Cutting an acyclic C₁₄H₁₆ non-Kekulé diradical into fragments: lower bounds in the Hubbard model

The molecule is C₁₄H₁₆, with the SMILES [CH2]C=CC(C=C)=CC(=C)C([CH2])=CC=C. Its 14 carbons, numbered in that order, have one π orbital each, and the 13 bonds are 1–2–3–4–5–6, 7–8–9, 10–11, 12–13–14, 4–7, 8–10 and 10–12. The Hamiltonian is H = −t Σ hᵢⱼ + U Σ nᵢ↑nᵢ↓, where hᵢⱼ = Σσ (c†ᵢσ cⱼσ + h.c.) hops along a bond. Here t = 1 and U = 4, so energies are in units of t.

We bound E₀, the lowest energy of this finite lattice model with 14 π electrons, using interacting pieces of at most six atoms.

Bounds are rounded outwards (lower ones down, upper ones up, after a tiny safety margin that can shift even round values). Gaps and percentages come from the printed numbers.

From above, the best determinant found, which breaks spin symmetry with |n↑ − n↓| up to 0.88, gives −6.042 and a matrix-product state of bond dimension 200 gives E₀ ≤ −7.427, with a hopping energy of −12.5. For a lower bound, put xᵢ = nᵢ − 1 and qᵢ = xᵢ²/2. Since Σxᵢ = 0, the on-site terms equal 4Σqᵢ. If H is cut into pieces, E₀ is at least the sum of their lowest eigenvalues, each taken over all electron numbers N and spins S (Anderson's bound).

Start with the bonds. Each term is shared equally among those of the 13 pieces that contain it. Like pieces share a row.

piece | how many | N, S | energy ≥
−h₁₂ + 4q₁ + 2q₂ | 3 | 2, 0 | −1.0001
−h₂₃ + 2(q₂ + q₃) | 2 | 2, 0 | −1.2361
−h₃₄ + 2q₃ + (4/3)q₄ | 5 | 2, 0 | −1.3334
−h₈₉ + (4/3)q₈ + 4q₉ | 2 | 2, 0 | −1.0704
−h₈,₁₀ + (4/3)(q₈ + q₁₀) | 1 | 2, 0 | −1.4416

So E₀ ≥ −3×1.0001 − 2×1.2361 − 5×1.3334 − 2×1.0704 − 1.4416 = −15.7219. The pieces' ground states disagree: ⟨q₈⟩ is 0.111 in {8, 9} but 0.171 in {8, 10} (the trial state has 0.120). Moving a little of a term to the piece where it contributes the higher energy raises the sum.

The next table tunes the shares, then adds a free-electron piece that spans the whole graph (its minimum is −Σ|one-electron levels|), and then lets overlapping pieces trade terms Sᵢ·Sⱼ, xᵢxⱼ and longer hops that cancel in the sum. A piece that lies inside a larger one is dropped.

pieces | how many | atoms in each | equal | tuned | free piece | trades | gap/hopping energy | seconds
bonds | 13 | 2 | −15.722 | −15.530 | −12.574 | −12.574 | 41% | 0.6
stars (an atom and its neighbours) | 9 | 3–4 | −9.661 | −8.345 | −8.345 | −8.211 | 6.3% | 1.6
connected triples | 15 | 3 | −10.519 | −9.398 | −9.354 | −9.256 | 15% | 1.9
connected sets of four | 19 | 4 | −10.673 | −8.126 | −8.126 | −7.939 | 4.1% | 6.2
bonds with all their neighbours | 8 | 4–6 | −9.574 | −7.945 | −7.945 | −7.793 | 2.9% | 7.5

For the bonds with all their neighbours, the three steps remove 76%, 0% and 7% of the equal shares' gap.

Here is a whole certificate on the bonds with all their neighbours, with the shares from the column “tuned” rounded. One piece is left with no terms. A piece's slack is its mean in the trial state less its bound.

piece | copies | N, S | energy ≥ | slack
−(h₁₂ + h₂₃) − 0.35h₃₄ + 4(q₁ + q₂) + 3.35q₃ − 0.3q₄ | 1 | 4, 0 | −1.513 | 0.080
−0.35(h₃₄ + h₄₇) − 0.8h₄₅ − h₅₆ + 0.3q₃ + 2.5q₄ + 3.9q₅ + 4q₆ + 0.2q₇ | 1 | 5, 1/2 | −1.572 | 0.086
−0.3h₃₄ − 0.2h₄₅ − 0.4h₄₇ − 0.1h₇₈ + 0.35q₃ + 1.7q₄ + 0.1q₅ + 1.2q₇ − 0.05q₈ | 1 | 5, 1/2 | −0.620 | 0.098
−0.25h₄₇ − 0.75(h₇₈ + h₈₉) − 0.35h₈,₁₀ + 0.1q₄ + 2.7q₇ + 2.8q₈ + 3.05q₉ − 0.1q₁₀ | 1 | 4, 0 or 6, 0 | −1.239 | 0.107
−0.15h₇₈ − 0.25h₈₉ − 0.4h₈,₁₀ − 0.45h₁₀,₁₁ − 0.3h₁₀,₁₂ − 0.1q₇ + 1.3q₈ + 0.95q₉ + 2.15q₁₀ + 1.85q₁₁ + 0.2q₁₂ | 1 | 5, 1/2 or 7, 1/2 | −0.865 | 0.058
−0.25h₈,₁₀ − 0.55h₁₀,₁₁ − 0.45h₁₀,₁₂ − 0.1h₁₂,₁₃ − 0.05q₈ + 2.15(q₁₀ + q₁₁) + 1.25q₁₂ + 0.05q₁₃ | 1 | 5, 1/2 | −0.780 | 0.050
−0.25h₁₀,₁₂ − 0.9h₁₂,₁₃ − h₁₃,₁₄ − 0.2q₁₀ + 2.55q₁₂ + 3.95q₁₃ + 4q₁₄ | 1 | 4, 0 | −1.381 | 0.063

So E₀ ≥ −1.513 − 1.572 − 0.620 − 1.239 − 0.865 − 0.780 − 1.381 = −7.970. The slacks add up to 0.542, which is this certificate's gap up to rounding, and 20% of that lies in the piece on {4, 7, 8, 9, 10}. The best entry in the table of all the cuts gives −7.793 ≤ E₀ ≤ −7.427.